The dipole moment μ_z of nitrogen trifluoride from energy bounds alone

Nitrogen trifluoride, NF₃, has three equal bonds from N, spaced evenly about the z axis at the polar angle ∠FNz, one of them in the yz plane. It has N–F = 1.37 Å and ∠FNz = 64°. Ĥ is the Coulomb Hamiltonian of 12 electrons (22 more are frozen) in 9 orbitals: 4e⁴ 5e⁴ 1a₂² 6a₁² of Hartree–Fock (RHF) in cc-pVDZ, and the 3 virtual combinations closest to the STO-3G space. Its rounded integrals define a finite-basis problem, not the continuum one. Energies are in mEh, with totals counted from E(RHF) = −352.552 Eh. The Fock levels are 4e −738 (98% on F), 5e −680 (98% on F), 1a₂ −679 (100% on F), 6a₁ −555 (52% on N), 6e 307 (62% on N) and 7a₁ 320 (52% on F). Percentages are uncertified weights of orbitals on sets of like atoms and, below, of vectors in excitations i → a of the RHF determinant (only the largest are listed).

ψ is the lowest of 1280 ¹A′ states (in Cs), and A is the dipole moment μ_z, Σqz over all charges q, about the centre of nuclear charge (in D). Operators are projected on these states. Enclose ⟨A⟩ in ψ from the concavity of the lowest energy of Ĥ + λA, using a sharp floor under the second level and these trial states, found anew at each λ in fixed orbitals: configuration interaction truncated by excitation rank. Bounds are rounded outwards. Widths are taken from the printed bounds; other table entries, intermediate steps and diagnostics use unrounded values.

As exceptions, the worked example's bounds on ⟨A⟩, its δ, each λ* and ratios quoted in the text come from the printed numbers. The Ritz bound U is rounded up, and Temple's L down.

Shell by shell, RHF gives 1.203 (frozen electrons) − 4×0.597 (4e) − 4×0.414 (5e) − 2×0.580 (1a₂) + 2×1.782 (6a₁) ≈ −0.4. A's spectrum lies between A₋ = −4.5 and A₊ = 9.6. With ψ as a trial state, the lowest ¹A′ level of Ĥ + λ(A + 0.4) obeys E₀(λ) ≤ E₀(0) + λ(⟨A⟩ + 0.4). So ⟨A⟩ is enclosed by a Ritz bound U ≥ E₀(0) and Temple's L = E − σ²/(β − E) ≤ E₀(±λ), where E and σ are a trial state's mean energy and spread. β is the second level (at λ = 0, 80% 6a₁ → 6e) rounded down, and is proved by an untimed Cholesky factorization after lifting the lowest state. λ is in mEh per D.

CISDT (390 functions) has U = −32.10. At λ = 20, L = −35.133 − 32.319²/(366 + 35.133) ≈ −37.74, so ⟨A⟩ ≥ −0.4 + (−37.74 + 32.10)/20 ≈ −0.69. At λ = −50, L = −32.402 − 28.607²/(364 + 32.402) ≈ −34.47, so ⟨A⟩ ≤ −0.4 + (−32.10 + 34.47)/50 ≈ −0.35.
λ | E | σ | β | L | ⟨A⟩
−200 | −120.18 | 19.7 | 72 | −122.21 | ≤ 0.06
−100 | −44.70 | 25.8 | 277 | −46.77 | ≤ −0.25
−50 | −32.40 | 28.6 | 364 | −34.47 | ≤ −0.35
−20 | −30.88 | 30.2 | 372 | −33.14 | ≤ −0.34
−10 | −31.27 | 30.7 | 372 | −33.61 | ≤ −0.24
0 | −32.10 | 31.2 | 370 | −34.54 | –
5 | −32.69 | 31.5 | 370 | −35.16 | ≥ −1.02
10 | −33.39 | 31.8 | 369 | −35.90 | ≥ −0.78
20 | −35.13 | 32.3 | 366 | −37.74 | ≥ −0.69
50 | −43.27 | 34.1 | 320 | −46.47 | ≥ −0.69
100 | −68.31 | 37.5 | 234 | −72.97 | ≥ −0.81

Summed over excited states, the uncertified curvature −E₀″(0) is χ = 2×0.591²/431 (85% 6a₁ → 7a₁) + 2×0.316²/494 (61% 5e → 6e) + 2×0.764²/585 (64% 4e → 6e) + … ≈ 0.00449. If the uncertainty δ = U − L(0) = 2.44 and χ stayed constant, ±λ would give a width of 2δ/λ + χλ, which is least, 0.30, at λ* = √(4.88/0.00449) ≈ 33. Of the actual 0.34, rounding aside, about 48% comes from curvature, 45% from the errors of L and the rest from the error of U.

For each trial space, trying round λ in a range set by λ*, the excitation gap and A's spread, and with the width in units of 0.0726, the distance from RHF's −0.4341 to the uncertified true −0.5067:
trial | dimension | ms each | δ | λ* | best λ tried | lower | upper | width
RHF | 1 | <0.1 | 110 | 220 | ±100 | −2.8 | 1.7 | 62
CISD | 100 | 0.5 | 6.9 | 55 | ±50 | −0.83 | −0.26 | 7.9
CISDT | 390 | 4 | 2.4 | 33 | 20, −50 | −0.69 | −0.35 | 4.7
CISDTQ | 873 | 41 | 0.054 | 4.9 | ±5 | −0.529 | −0.484 | 0.62
CISDTQ5 | 1188 | 120 | 0.0037 | 1.3 | ±1 | −0.513 | −0.500 | 0.18

From CISDT to CISDTQ5, δ shrinks 650-fold and the width 26-fold. The RHF value, −0.4341, is first excluded by CISDTQ, and CISDTQ5 proves that correlation in this space lowers ⟨A⟩ by 0.065 to 0.079 D. ⟨A⟩ is negative, as CISD is the first to prove. Of the uncertified shift, −0.0726, changes of occupation (chiefly 4e −0.009, 5e −0.019, 6a₁ −0.024, 6e +0.039 and 7a₁ +0.017) supply 0.0321. The other −0.1047 is off-diagonal, A_pq times the density matrix, with its largest terms from 5e–6e (4×0.313×(−0.0435) ≈ −0.054) and 6a₁–7a₁ (2×0.508×(−0.0497) ≈ −0.050).

Varying N–F, with new orbitals but λ kept near its best value above, CISDTQ5 gives:
N–F | RHF value | β − U | δ | λ | lower | upper
1.20 Å | −0.043 | 572 | 0.00078 | ±1 | −0.0523 | −0.0498
1.37 Å | −0.434 | 402 | 0.0037 | ±1 | −0.513 | −0.500
1.60 Å | −0.978 | 250 | 0.024 | ±2 | −1.079 | −1.021
1.80 Å | −1.318 | 191 | 3.3 | ±5 | −1.6 | −0.1
2.20 Å | −1.654 | 110 | 120 | ±5 | −23 | 26

So ⟨A⟩ falls at each step up to 1.60 Å.